A spin glass with unequal bonds on the diamond lattice, repeating every 24 sites

The infinite diamond lattice has sites (0,0,0), (1,1,1), repeated with periods (2,2,0), (2,0,2) and (0,2,2), with metric R² = x² + y² + z². Spins σ = ±1 have H = −Σ J σσ′, with bonds on the pairs at R² = 3. The couplings have periods (6,6,0), (4,0,4) and (0,4,4). A cell's sites are a (0,0,0), b (2,2,0), c (4,4,0), d (1,1,1), e (3,3,1), f (5,5,1), g (2,0,2), h (0,2,2), i (4,2,2), j (2,4,2), k (6,4,2), l (4,6,2), m (3,1,3), n (1,3,3), o (5,3,3), p (3,5,3), q (7,5,3), r (5,7,3), s (2,2,4), t (4,4,4), u (6,6,4), v (3,3,5), w (5,5,5), x (7,7,5). Two letters name a bond, which may cross into the next cell. Unless listed, J = 1.

Sample 1: J = −1 on af, gq, gv, iw; J = −2 on hv, lr, qu, ru; J = 2 on am, an, bo, cf, im, jn, kq, kx, sx, tw; J = 3 on ad, bd, fk, hn, ko, ms.
Sample 2: J = −1 on bo, kq, ux; J = −2 on an, ko, kx; J = 2 on ad, be, ce, cf, gv, jn, jp, jw, lp, ru; J = 3 on bp, fk, hr, ms, sv, uw.
Sample 3: J = −1 on cr, dg, ej; J = −2 on bp, hv, ot; J = 2 on dh, iw, qu, sx, tv, ux; J = −3 on hn; J = 3 on lp, lx, ms, ns.
Sample 4: J = −1 on af, ce, cq, cr, gv, kx, ot, qu, ru, sx; J = −2 on cf, gq, ms, tw; J = 2 on bp, dg, dh, iw, jw, sv, uw; J = −3 on bo, ei, fk, ns, pt, tv; J = 3 on am, bd, hr, hv, ko, lp, lr.

Bound each sample's ground-state energy per cell, E₀, over all configurations of the infinite lattice.

Per cell, E = −S + 2W, where S is the sum of the strengths |J|, and W is that sum over the broken (positive) terms. A loop with a negative product of J is frustrated: it must break a bond. If such loops are weighted so that those through each term add to at most its strength, their total weight is at most W. Those tried here repeat no letter, and loops must close in the infinite lattice.

Sample 1 has S = 74. Its shortest candidates have 6 terms (adgvsn, adhvsm, afcrhn, afkxsn, aflxsm, amiwjn, bdgvtp, bdhvto, becrlp, beiwtp, boiwjp, cejwuq, cfkxur, cflxuq, cqgvhr, cqkxlr, dgqurh, fkqurl, hnjwtv, hnsxur, iokxuw, kotwuq), and the best weights give W ≥ 7. Breaking bp, cr, dh, fl, jw, ns, uw in every cell would pay for these, but gives adgvtpjn no break. Allowing up to 8, 10 terms (62, 314 candidates) gives 53/7, 8.
The certificate puts weight 1 on adhvsm, amiwjn, afkxsn, bdgvtp, cfkxur, fkqurl, kotwuq, cejplxsmgq. So E₀ ≥ −74 + 2·8 = −58.
Setting σ = +1 only on r, v, and reversing all spins with each step of (6,6,0), breaks cr, iw, qu, sv, sx, tv, so W = 8 and E₀ = −58. The shortest loops proved 88% of W. A ground state can break terms with spare strength only at zero density, and here these are ad, bd, be, bo, cf, ei, hn, hr, hv, im, io, jn, ko, lr, ms, tw.

Sample 2 has S = 73. Its shortest candidates have 6 terms (adboim, adbpjn, adgqkf, adgvsn, afcrhn, amgvhn, amiwjn, bdhvto, becqko, bejwto, boiwjp, bokxlp, ceiokf, cflxuq, fkotpl, fkqurl, gmsxuq, hnsxur, iokxuw, jplxuw), and the best weights give W ≥ 13/2. Breaking an, kq, ux in every cell and bo, io, ko, ot in 1/2 of the cells would pay for these, but gives adgvsxkf no break. Allowing up to 8 terms (52 candidates) gives 7.
The certificate puts weight 1 on adbpjn, amgvhn, bejwto, ceiokf, fkqurl, jplxuw, adgvsxkf. So E₀ ≥ −73 + 2·7 = −59.
Setting σ = +1 only on k breaks an, bo, fk, ux, so W = 7 and E₀ = −59. The shortest loops proved 93% of W. Strength is spare on be, bp, ce, cf, cq, cr, dh, gq, hr, im, iw, jn, ko, kx, lp, ms, ns, pt, ru, sv, tv, uw.

Sample 3 has S = 67. Its shortest candidates have 6 terms (adbpjn, adgqkf, adgvsn, adhvsm, bdgmie, beiwtp, boiwjp, bokxlp, ceiwur, cejplf, cejwuq, cfkxur, cqkxlr, dgqurh, eimsnj, fkotpl, hnsxur, hrlxsv, imsvto, kotwuq), and the best weights give W ≥ 13/2. Allowing up to 8 terms (60 candidates) gives 7.
The certificate puts weight 1/2 on adgqkf, adbpjn, beiwtp, bokxlp, bdgmie, cqkxlr, cejplf, cejwuq, fkotpl, hnsxur, hrlxsv, imsvto, afcruxsn, boiwuxlp. So E₀ ≥ −67 + 2·7 = −53.
Setting σ = −1 only on b, d, e, h, o, r breaks ad, ce, ei, io, ko, lr, ru, so W = 7 and E₀ = −53. The shortest loops proved 93% of W. Strength is spare on am, dh, gm, gq, gv, hn, hv, iw, jn, jw, lp, lx, ms, ns, ot, qu, sx, tv, tw, ux.

Sample 4 has S = 85. Its shortest candidates have 6 terms (adboim, adgqkf, adhrlf, adhvsm, afcrhn, afkxsn, aflxsm, amgvhn, bdgmie, bdgvtp, bdhvto, becqko, beiwtp, bejwto, boiwjp, cejwuq, cfkxur, cflxuq, cqkxlr, dgqurh, eimsnj, eiotpj, fkotpl, fkqurl, gmiwtv, hnsxur, hrlxsv, imsvto, iokxuw, jnsvtp, kotwuq, lptwur), and the best weights give W ≥ 19/2. Breaking be, gv, io, ot, ru in every cell and ad, af, an, cq, ej, jn, lx, sv in 1/2 of the cells would pay for these, but gives bokqcrlp only 1/2 of a break. Allowing up to 8 terms (64 candidates) gives 10.
The certificate puts weight 1 on fkotpl, hrlxsv; 1/2 on adhvsm, adgqkf, amgvhn, afcrhn, beiwtp, boiwjp, bdgvtp, bdgmie, cejwuq, dgqurh, eimsnj, iokxuw, jnsvtp, lptwur, bokqcrlp, ceiwuxkf. So E₀ ≥ −85 + 2·10 = −65.
Setting σ = +1 only on c, i, k, o, q, s, t breaks af, cq, gv, im, iw, ot, ru, sv, so W = 10 and E₀ = −65. The shortest loops proved 95% of W. Strength is spare on am, bd, bo, cf, dh, ei, fk, gq, hr, hv, jw, ko, lp, lr, ms, ns, tv, tw.

All this took 0.8 s, with the cell's loops already listed.